Temple and Schur bounds for Cu₆ as an open chain of 6

All 6 sites are Cu²⁺ (s = 1/2). H = Σ J Sᵢ·Sⱼ over 5 bonds (model values, cm⁻¹):
J = 20 on 1–2, 2–3, 3–4, 4–5, 5–6
Bound E(S), the lowest energy of total spin S, and find the ground state's spin.

Bounds are rounded outwards (lower ones down, upper ones up), and the squared elements w and the terms of Schur's sum are rounded up. Errors and differences come from the printed numbers.

With S(…) summing spins, H is H₀ = 20 S(1,3)·S₂ + 20 S(4,6)·S₅ plus V = 20 S₃·S₄. If S(1,3), S(1,2,3), S(4,6) and S(4,5,6) have spins a, b, c and d, H₀ has Kambe's levels ε = −10 a(a+1) + 10 b(b+1) − 10 c(c+1) + 10 d(d+1) − 15. Also 20 S₃·S₄ ≥ −20×(1/2)×(1/2 + 1) = −15.

By Weyl, a sector's nth level is at least its nth ε − 15; ρ is this bound for n = 2. Its first Kambe state has ⟨H⟩ = η ≥ E, where each bond of V adds J × projection factors × the dot product of the groups it joins. V's squared elements w to other states follow from 6j symbols, and only nonzero ones are listed. Temple gives E ≥ η − Σw/(ρ − η) if η < ρ. The Schur complement gives E ≥ L if L < ρ and Σ w/(ε − 15 − L) ≤ η − L.

S = 0, 5 multiplets: (a, b, c, d) = (1, 1/2, 1, 1/2) at ε = −40, (0, 1/2, 1, 1/2) at −20, (1, 1/2, 0, 1/2) at −20, (0, 1/2, 0, 1/2) at 0, …
  η = −40 + 20×(2/3)×(2/3)×(−3/4) = −140/3, between −46.667 and −46.666, and ρ = −35.
  To (0, 1/2, 1, 1/2) at −20: w = 20²×1/12 < 33.34
  To (1, 1/2, 0, 1/2) at −20: w = 20²×1/12 < 33.34
  To (0, 1/2, 0, 1/2) at 0: w = 20²×1/16 = 25
  To (1, 3/2, 1, 3/2) at 20: w = 20²×1/72 < 5.556
  Temple: E ≥ −46.667 − 97.236/11.666 ≥ −55.01.
  Schur: L = −51.5 works, as 33.34/16.5 + 33.34/16.5 + 25/36.5 + 5.556/56.5 ≤ 2.021 + 2.021 + 0.685 + 0.099 = 4.826 ≤ 4.833.

S = 1, 9 multiplets: (a, b, c, d) = (1, 1/2, 1, 1/2) at ε = −40, (0, 1/2, 1, 1/2) at −20, (1, 1/2, 0, 1/2) at −20, (1, 1/2, 1, 3/2) at −10, …
  η = −40 + 20×(2/3)×(2/3)×(1/4) = −340/9, between −37.778 and −37.777, and ρ = −35.
  To (0, 1/2, 1, 1/2) at −20: w = 20²×1/108 < 3.704
  To (1, 1/2, 0, 1/2) at −20: w = 20²×1/108 < 3.704
  To (1, 1/2, 1, 3/2) at −10: w = 20²×2/81 < 9.877
  To (1, 3/2, 1, 1/2) at −10: w = 20²×2/81 < 9.877
  To (0, 1/2, 0, 1/2) at 0: w = 20²×1/144 < 2.778
  To (0, 1/2, 1, 3/2) at 10: w = 20²×1/54 < 7.408
  To (1, 3/2, 0, 1/2) at 10: w = 20²×1/54 < 7.408
  To (1, 3/2, 1, 3/2) at 20: w = 20²×5/648 < 3.087
  Temple: E ≥ −37.778 − 47.843/2.777 ≥ −55.01.
  Schur: L = −40.88 works, as 3.704/5.88 + 3.704/5.88 + 9.877/15.88 + 9.877/15.88 + 2.778/25.88 + 7.408/35.88 + 7.408/35.88 + 3.087/45.88 ≤ 0.63 + 0.63 + 0.622 + 0.622 + 0.108 + 0.207 + 0.207 + 0.068 = 3.094 ≤ 3.102.

Diagonalization certifies −49.8716 ≤ E(0) ≤ −49.8715. Errors from that upper end, relative to η − E ≈ −46.666 + 49.8715 = 3.2055, with Schur and Ritz keeping the lowest Kambe states exactly:
  Weyl: ≥ −55 (160%)
  Temple: ≥ −55.01 (160%)
  1 state: ≥ −51.5 (51%), ≤ −46.666 (100%)
  3 states: ≥ −50.05 (5.6%), ≤ −49.39 (15%)
  4 states: ≥ −49.8742 (0.084%), ≤ −49.850 (0.67%)
Second-order perturbation theory, −46.666 − 33.34/20 − 33.34/20 − 25/40 − 5.556/60 ≈ −50.72, is too low by 26% of η − E.

For other spins Weyl gives E(2) ≥ −25 from (1, 1/2, 1, 3/2), E(3) ≥ 5 from (1, 3/2, 1, 3/2). So S = 0 is lowest, by between −40.88 + 49.8715 = 8.9915 and −37.777 + 49.8716 = 12.0946 cm⁻¹.